Bounds on the magnetization curve of the spin-1/2 Heisenberg antiferromagnet on the stacked Lieb lattice, J = (1, 3/4, 2/3)

Spins 1/2 sit on the infinite stacked Lieb lattice (identical layers directly above each other). Its 3D cell has three sites (A, B1, B2), and B1(0,1,0) is B1 shifted by (0,1,0) cells. Each cell's seven bonds form three symmetry classes:
class 1, J₁ = 1: A–B1, A–B1(0,1,0), A–B2, A–B2(1,0,0) (in a layer, making sheets)
class 2, J₂ = 3/4: A–A(0,0,1) (between layers, making chains)
class 3, J₃ = 2/3: B1–B1(0,0,1), B2–B2(0,0,1) (between layers, making chains)
H = Σ J Sᵢ·Sⱼ − h Σ Sᶻᵢ counts each bond once, with ħ = 1. Bound the ground-state energy per site e at every h ≥ 0, and the field h* at which all spins become polarized.

Decimal bounds and ranges are rounded outwards (lower ends down, upper ends up). Gaps and the trial energy's size come from the rounded bounds.

Let c₁, c₂, c₃ be the mean of ⟨S·S⟩ over each class, and m that of ⟨Sᶻ⟩, which by site letter is m = (1/3)m(A) + (2/3)m(B). Then e = (4/3)c₁ + (1/4)c₂ + (4/9)c₃ − hm. A piece with total spin T has Tᶻ ≤ T, so any rising line under its levels, plotted against T, is an operator inequality in Tᶻ. Averaged over the piece's symmetry copies, it holds for these means in any state. S₁, S₂, … are a piece's spins as listed, and a sum of spins shares its letter with its quantum number.

The bond A–B1 has levels −3/4, 1/4 at T = 0, 1, so c₁ ≥ max[−3/4, m(A) + m(B) − 3/4].
The bond A–A(0,0,1) likewise gives c₂ ≥ max[−3/4, 2m(A) − 3/4].
The bond B1–B1(0,0,1) likewise gives c₃ ≥ max[−3/4, 2m(B) − 3/4].
(a) On the four-arm star {A, B1, B2, B1(0,1,0), B2(1,0,0)}, K = S₂+S₃+S₄+S₅ and T = S₁+K give S₁·K = (1/2)T(T+1) − (1/2)K(K+1) − 3/8. Its lowest level for each T is −1, −3/2, 1 at T = 1/2, 3/2, 5/2, and Tᶻ averages to m(A) + 4m(B). So
  4c₁ ≥ max[−3/2, (5/2)m(A) + 10m(B) − 21/4].
(b) On the six-arm star {A, B1, B2, A(0,0,1), A(0,0,−1), B1(0,1,0), B2(1,0,0)}, K = S₂+…+S₇ and T = S₁+K give S₁·K = (1/2)T(T+1) − (1/2)K(K+1) − 3/8. Its lowest level for each T is −1, −3/2, −2, 3/2 at T = 1/2, 3/2, 5/2, 7/2, and Tᶻ averages to 3m(A) + 4m(B). So
  4c₁ + 2c₂ ≥ max[−2, (21/2)m(A) + 14m(B) − 43/4].
(c) The four-arm star {B1, A, A(0,−1,0), B1(0,0,1), B1(0,0,−1)} has the levels of (a), and Tᶻ averages to 2m(A) + 3m(B). So
  2c₁ + 2c₃ ≥ max[−3/2, 5m(A) + (15/2)m(B) − 21/4].

Minimizing e under these, with c₁ ≤ 1/4, c₂ ≤ 1/4, c₃ ≤ 1/4, |m(A)| ≤ 1/2 and |m(B)| ≤ 1/2, gives a broken line:
h | optimal c₁, c₂, c₃ | optimal m(A), m(B) | e ≥
0 to 7/3 | −3/8, −1/4, −3/8 | 3/16, 3/16 | −35/48 − (3/16)h
7/3 to 47/18 | −7/20, −3/10, −2/5 | 9/40, 7/40 | −259/360 − (23/120)h
47/18 to 43/9 | −17/72, −19/36, 1/18 | 1/9, 29/72 | −547/1296 − (11/36)h
above 43/9 | 1/4, 1/4, 1/4 | 1/2, 1/2 | 73/144 − (1/2)h
As e is concave in h, and its slope is at least −1/2, only the corners need proof, each by a positive combination of the inequalities:
  h = 0: e = (7/18)c₁ + (1/4)(2c₁ + c₂) + (4/9)(c₁ + c₃) ≥ −7/48 − 1/4 − 1/3 = −35/48
  h = 7/3: e = (7/9)(c₁ − m(A) − m(B)) + (7/18)(c₃ − 2m(B)) + (1/4)(2c₁ + c₂) + (1/18)(c₁ + c₃) ≥ −7/12 − 7/24 − 1/4 − 1/24 = −7/6
  h = 47/18: e = (23/27)(c₁ − m(A) − m(B)) + (1/108)(c₂ − 2m(A)) + (4/9)(c₃ − 2m(B)) + (13/54)(2c₁ + c₂) ≥ −23/36 − 1/144 − 1/3 − 13/54 = −527/432
  h = 43/9: e = (56/81)(c₁ − m(A) − m(B)) + (1/4)(c₂ − 2m(A)) + (4/9)(c₃ − 2m(B)) + (13/162)(8c₁ − 5m(A) − 20m(B)) ≥ −14/27 − 3/16 − 1/3 − 91/108 = −271/144

Trial states give upper bounds. In the cone state the spins have azimuth 0° at A, 180° at B1, 180° at B2, advancing by 0°, 0° and 180° per cell along the axes, and one polar angle θ. So e ≤ −(73/144) sin²θ + (73/144) cos²θ − (1/2)h cos θ, which is least at cos θ = (18/73)h, up to 1.
State 1 has all spins up: c₁ = 1/4, c₂ = 1/4, c₃ = 1/4 and m = 1/2, so e ≤ 73/144 − (1/2)h.

The pieces are added one at a time below. Gaps are relative to 0.506, the size of the trial energy at h = 0. The last column is what the inequalities allow once e is at most the trial energy, before that is rounded.
h | e ≥ from bonds | with (a) | with (b) | with (c) | e ≤ | gap | m over its saturated value
0 | −1.521 | −1.021 | −0.896 | −0.730 | −0.506 (cone) | 44% | ≤ 0.55
1 | −1.521 | −1.021 | −0.980 | −0.917 | −0.568 (cone) | 69% | ≤ 0.70
2 | −1.521 | −1.188 | −1.119 | −1.105 | −0.753 (cone) | 70% | 0.02 to 0.82
3 | −1.577 | −1.438 | −1.339 | −1.339 | −1.061 (cone) | 55% | 0.22 to 0.93
4 | −1.744 | −1.688 | −1.645 | −1.645 | −1.493 (cone) | 30% | 0.39 to 1.00

Above h = 43/9 the lower bound equals the polarized state's energy, so h* ≤ 43/9. The cone is lower than that state up to h = 73/18. Small tilts εu, with u = 2, −1, −1 on A, B1, B2 and reversed with each step along the third axis, do better. As Σ(uᵢ − uⱼ)² is 36, 16 and 8 by class, they change a cell's energy by ε²/2 times hΣSᵢuᵢ² − ΣJSᵢSⱼ(uᵢ − uⱼ)² = 3h − 40/3, which is negative for h < 40/9. So 4.444 ≤ h* ≤ 4.778.